Relaxation of a shock in a biased exclusion process with up to 2 particles a site

A particle hops from a site with a to a neighbour with b at rate u(a)v(b) times 4/5 to the right and 1/5 to the left, where u(1…2) = 1, 2 and v(0…1) = 1, 3. Detailed balance makes minus the generator similar to a symmetric H = Σhᵢ on the infinite chain. Bound Δ, the infimum of its positive spectrum over finite changes to the empty chain, the full chain and the kink that is empty on the left and full on the right.

All bounds are rounded outwards (lower ones down, upper ones up). The percentage width comes from the printed bounds, as does the percentage after “more than”, which is rounded up.

By occupations, minus the generator has these nonzero blocks on one bond:
01 10: [[1,−1], [−4,4]]/5, eigenvalues 0, 1
02 11 20: [[2,−2,0], [−12,15,−3], [0,−8,8]]/5, characteristic polynomial x(25x² − 125x + 118), eigenvalues 0, (25 − 3√17)/10, (25 + 3√17)/10
12 21: [[6,−6], [−24,24]]/5, eigenvalues 0, 6
The largest eigenvalue of any block is at most 6. The slowest blocks on two bonds are
001 010 100: [[1,−1,0], [−4,5,−1], [0,−4,4]]/5, eigenvalues 0, 3/5, 7/5
002 011 020 101 110 200: [[2,−2,0,0,0,0], [−12,16,−3,−1,0,0], [0,−8,10,0,−2,0], [0,−4,0,5,−1,0], [0,0,−12,−4,19,−3], [0,0,0,0,−8,8]]/5, characteristic polynomial x(625x⁵ − 7500x⁴ + 32275x³ − 61200x² + 51772x − 15792), eigenvalues 0, 0.749, 1.18, 1.62, 3.76, …
012 021 102 111 120 201 210: [[7,−6,−1,0,0,0,0], [−24,26,0,−2,0,0,0], [−4,0,6,−2,0,0,0], [0,−12,−12,30,−3,−3,0], [0,0,0,−8,14,0,−6], [0,0,0,−8,0,9,−1], [0,0,0,0,−24,−4,28]]/5, eigenvalues 0, 0.951, 1.32, 1.83, 5.49, …
022 112 121 202 211 220: [[2,−2,0,0,0,0], [−12,21,−6,−3,0,0], [0,−24,30,0,−6,0], [0,−8,0,10,−2,0], [0,0,−24,−12,39,−3], [0,0,0,0,−8,8]]/5, eigenvalues 0, 1.12, 1.59, 3.11, 6.15, …

Upper bounds. A lone particle or hole has the band w(1 − (4/5)cos k), with w = 1 or 6, so Δ ≤ 1/5. A kink's sector has exactly one zero mode, so by min–max the second level of any truncation is at least Δ. The configurations …00122…, …001022…, …002122…, …0010022…, …0011122…, …0022122… give [[7,−1,−6,0,0,0], [−4,7,0,−1,−2,0], [−24,0,32,0,−2,−6], [0,−4,0,7,0,0], [0,−12,−12,0,37,0], [0,0,−24,0,0,32]]/5, whose lowest level is about 0.100 and whose second is at most 1.04. A droplet, a few particles in the empty chain or holes in the full one, has no zero mode, so its first level counts. It is taken up to translation, at k = 0. Keeping more and more configurations:
sector of | configurations kept | Δ ≤ | seconds, including any abandoned larger truncations
…0022… | 5, 19, 147 | 1.88, 0.746, 0.332 | 0.7
…00122… | 6, 22, 164 | 1.04, 0.574, 0.311 | 0.8
…00200… | 3, 5, 9, 15, 31 | 0.660, 0.554, 0.471, 0.430, 0.408 | 0.05
…002100… | 8, 19, 53, 134, 526 | 0.941, 0.807, 0.740, 0.686, 0.627 | 1
…22022… | 3, 5, 9, 15, 31 | 1.31, 1.23, 1.21, 1.21, 1.21 | 0.05
…220122… | 8, 19, 53, 134, 526 | 1.55, 1.44, 1.42, 1.42, 1.42 | 1

Lower bounds. Let εₘ be the least nonzero level of m consecutive terms with open ends. Terms more than 1 apart commute, so their products are ≥ 0, and ‖h‖ ≤ 6. Squaring the block and adding its translates, as Knabe did, then gives Δ ≥ (mεₘ − 6)/(m − 1), which no length below makes positive. More flexibly, a semidefinite program makes Σᵢⱼhᵢhⱼ/(m − |i − j|) − γΣhᵢ/m + Y⊗1 − 1⊗Y ≥ 0 on the block, where Y acts on the excited states of m − 1 terms, within each class of strings that they connect. Over all translates Y cancels and only distant products are missing, so H² ≥ γH and Δ ≥ γ.
m | largest matrix | εₘ ≥ | particles in it | unknowns in Y | γ | seconds
2 | 7 | 3/5 | 1 | 5 | 0.199920 | 0.03
3 | 19 | 0.4343 | 1 | 57 | 0.199999 | 0.06
4 | 51 | 0.3527 | 1 | – | not run | 0.01
5 | 141 | 0.3071 | 1 | – | not run | 0.05
6 | 393 | 0.2792 | 1 | – | not run | 0.4

What mattered at m = 3. Each version of that inequality is limited by a worst block state (uncertified), whose products at distance 0, 1, … add up to about the best γ, in units of its energy. With Y = 0 it has 42, 42, 16% of its energy on successive terms, whereas Y forces equal shares.
version | % of its energy in the leading parts of h, by particles n on the bond | products by distance | γ
Y = 0 | n = 2: 61, n = 3: 39 | 3.340, −3.226, ≈0 | 0.114
no products beyond distance 1 | n = 1: 100 | 1.000, −0.800 | 0.199999
full | n = 1: 100 | 1.000, −0.800, ≈0 | 0.199999

So 0.199999 ≤ Δ ≤ 1/5, a width of under 0.001% of the upper bound. No kink or droplet has a positive level more than 0.00050% below the lower of the lone particle's and hole's bands.